A waveguide of width 4 with two bulges

x | 0 | 4 | 6 | 12 | 14 | 18 | 20 | 26 | 32 | 33 | 39 | 40
ceiling | 4 | 3 | 4 | 3 | 3 | 4 | 5 | 4 | 5 | 6 | 5 | 4
floor | 0 | 1 | 0 | 1 | 1 | 0 | −1 | 0 | −1 | −2 | −1 | 0

Two hard walls run straight between these heights, and level beyond them. Bound the eigenvalues λₙ of −∇² below the continuum.

Bounds are rounded outwards (lower ones down, upper ones up), and all levels with the potential V are rounded down. Gaps and percentages come from the printed numbers.

The continuum's edge is π²/16 = 0.6168503. A cross-section of width w costs at least V = π²/w², so the lowest level of −f″ + Vf is a lower bound. Trial states f(x) times the local transverse ground state instead see W = V + (π²(a² + ab + b²)/3 + (a − b)²/4)/w², where a and b are the floor's and ceiling's slopes. So every level of −f″ + Wf is an upper bound (Born–Huang).

x | w | a, b | Ww²
0 to 4 | 4 to 2 | 1/4, −1/4 | 49π²/48 + 1/16 = 10.14
4 to 6 | 2 to 4 | −1/2, 1/2 | 13π²/12 + 1/4 = 10.94
6 to 12 | 4 to 2 | 1/6, −1/6 | 109π²/108 + 1/36 = 9.989
12 to 14 | 2 | 0, 0 | π² = 9.870
14 to 18 | 2 to 4 | −1/4, 1/4 | 49π²/48 + 1/16 = 10.14
18 to 20 | 4 to 6 | −1/2, 1/2 | 13π²/12 + 1/4 = 10.94
20 to 26 | 6 to 4 | 1/6, −1/6 | 109π²/108 + 1/36 = 9.989
26 to 32 | 4 to 6 | −1/6, 1/6 | 109π²/108 + 1/36 = 9.989
32 to 33 | 6 to 8 | −1, 1 | 4π²/3 + 1 = 14.16
33 to 39 | 8 to 6 | 1/6, −1/6 | 109π²/108 + 1/36 = 9.989
39 to 40 | 6 to 4 | 1, −1 | 4π²/3 + 1 = 14.16

At the energy edge − κ², the solution that decays on the left starts with f′/f = κ. By Sturm, a level lies lower exactly if f has a node or ends with f′/f < −κ. In unit steps, integrate with each step's least V at κ = 0.61, and with its largest W at κ = 0.55. The integration carries unrounded values.

to x | w there | least V | f′/f | largest W | f′/f
1 | 7/2 | 0.617 | 0.610 | 0.828 | 0.673
2 | 3 | 0.806 | 0.715 | 1.126 | 0.859
3 | 5/2 | 1.097 | 0.887 | 1.622 | 1.111
4 | 2 | 1.579 | 1.125 | 2.534 | 1.468
5 | 3 | 1.097 | 0.952 | 2.736 | 1.552
6 | 4 | 0.617 | 0.694 | 1.216 | 1.020
7 | 11/3 | 0.617 | 0.634 | 0.743 | 0.737
8 | 10/3 | 0.734 | 0.683 | 0.899 | 0.758
9 | 3 | 0.888 | 0.777 | 1.110 | 0.868
10 | 8/3 | 1.097 | 0.898 | 1.405 | 1.021
11 | 7/3 | 1.388 | 1.048 | 1.835 | 1.213
12 | 2 | 1.813 | 1.234 | 2.497 | 1.462
13 | 2 | 2.467 | 1.477 | 2.467 | 1.467
14 | 2 | 2.467 | 1.490 | 2.467 | 1.467
15 | 5/2 | 1.579 | 1.185 | 2.534 | 1.489
16 | 3 | 1.097 | 0.960 | 1.622 | 1.174
17 | 7/2 | 0.806 | 0.791 | 1.126 | 0.941
18 | 4 | 0.617 | 0.658 | 0.828 | 0.764
19 | 5 | 0.395 | 0.492 | 0.684 | 0.650
20 | 6 | 0.274 | 0.351 | 0.438 | 0.473
21 | 17/3 | 0.274 | 0.282 | 0.311 | 0.319
22 | 16/3 | 0.307 | 0.269 | 0.351 | 0.270
23 | 5 | 0.347 | 0.292 | 0.400 | 0.280
24 | 14/3 | 0.395 | 0.340 | 0.459 | 0.329
25 | 13/3 | 0.453 | 0.406 | 0.532 | 0.407
26 | 4 | 0.526 | 0.483 | 0.624 | 0.503
27 | 13/3 | 0.526 | 0.513 | 0.624 | 0.538
28 | 14/3 | 0.453 | 0.479 | 0.532 | 0.494
29 | 5 | 0.395 | 0.427 | 0.459 | 0.429
30 | 16/3 | 0.347 | 0.372 | 0.400 | 0.361
31 | 17/3 | 0.307 | 0.318 | 0.351 | 0.293
32 | 6 | 0.274 | 0.264 | 0.311 | 0.224
33 | 8 | 0.154 | 0.134 | 0.393 | 0.247
34 | 23/3 | 0.154 | 0.036 | 0.170 | 0.076
35 | 22/3 | 0.168 | −0.042 | 0.186 | −0.054
36 | 7 | 0.184 | −0.109 | 0.204 | −0.179
37 | 20/3 | 0.201 | −0.172 | 0.225 | −0.333
38 | 19/3 | 0.222 | −0.235 | 0.249 | −0.607
39 | 6 | 0.246 | −0.306 | 0.277 | −1.674
40 | 4 | 0.274 | −0.397 | 0.885 | node

The first ends above −0.61 with no node, so no level is below 0.2447. The second has a node, so λ₁ ≤ 0.3144. These and finer steps give these levels, where with V only the first is a bound:

step | levels with V | with W
1 | 0.2480, 0.4041, 0.4272, 0.5659 | 0.3041, 0.4846, 0.5152
1/4 | 0.2597, 0.4258, 0.4483, 0.5894 | 0.2844, 0.4558, 0.4841
1/32 | 0.2636, 0.4327, 0.4553, 0.5966 | 0.2795, 0.4480, 0.4761, 0.61492

Cutting off a lead 1.5 widths down with a Robin wall of coefficient κ leaves a tail that costs at least its threshold minus κ². So λₙ is at least the smaller of that and the cut region's n-th level, which finite elements bound by Lehmann–Goerisch. The same functions, with tails that decay at the rate κ, give upper bounds. Binding is the edge minus the upper bound.

n | κ | lower | upper | binding/edge | gap/binding
1 | 0.5861 | 0.273213 | 0.273214 | 55.7% | 0.00029%
2 | 0.4162 | 0.443550 | 0.443552 | 28.1% | 0.0012%
3 | 0.3845 | 0.468923 | 0.468925 | 24.0% | 0.0014%
4 | 0.09196 | 0.608381 | 0.608389 | 1.37% | 0.095%

Neumann cuts at x = 0 and 40 leave level 5 at or above 0.7403, so exactly four levels lie below the edge. Of the binding energies of the first four, in steps of 1/32, V gives 103%, 106%, 109% and 239%, and W gives 98%, 97%, 95% and 23%.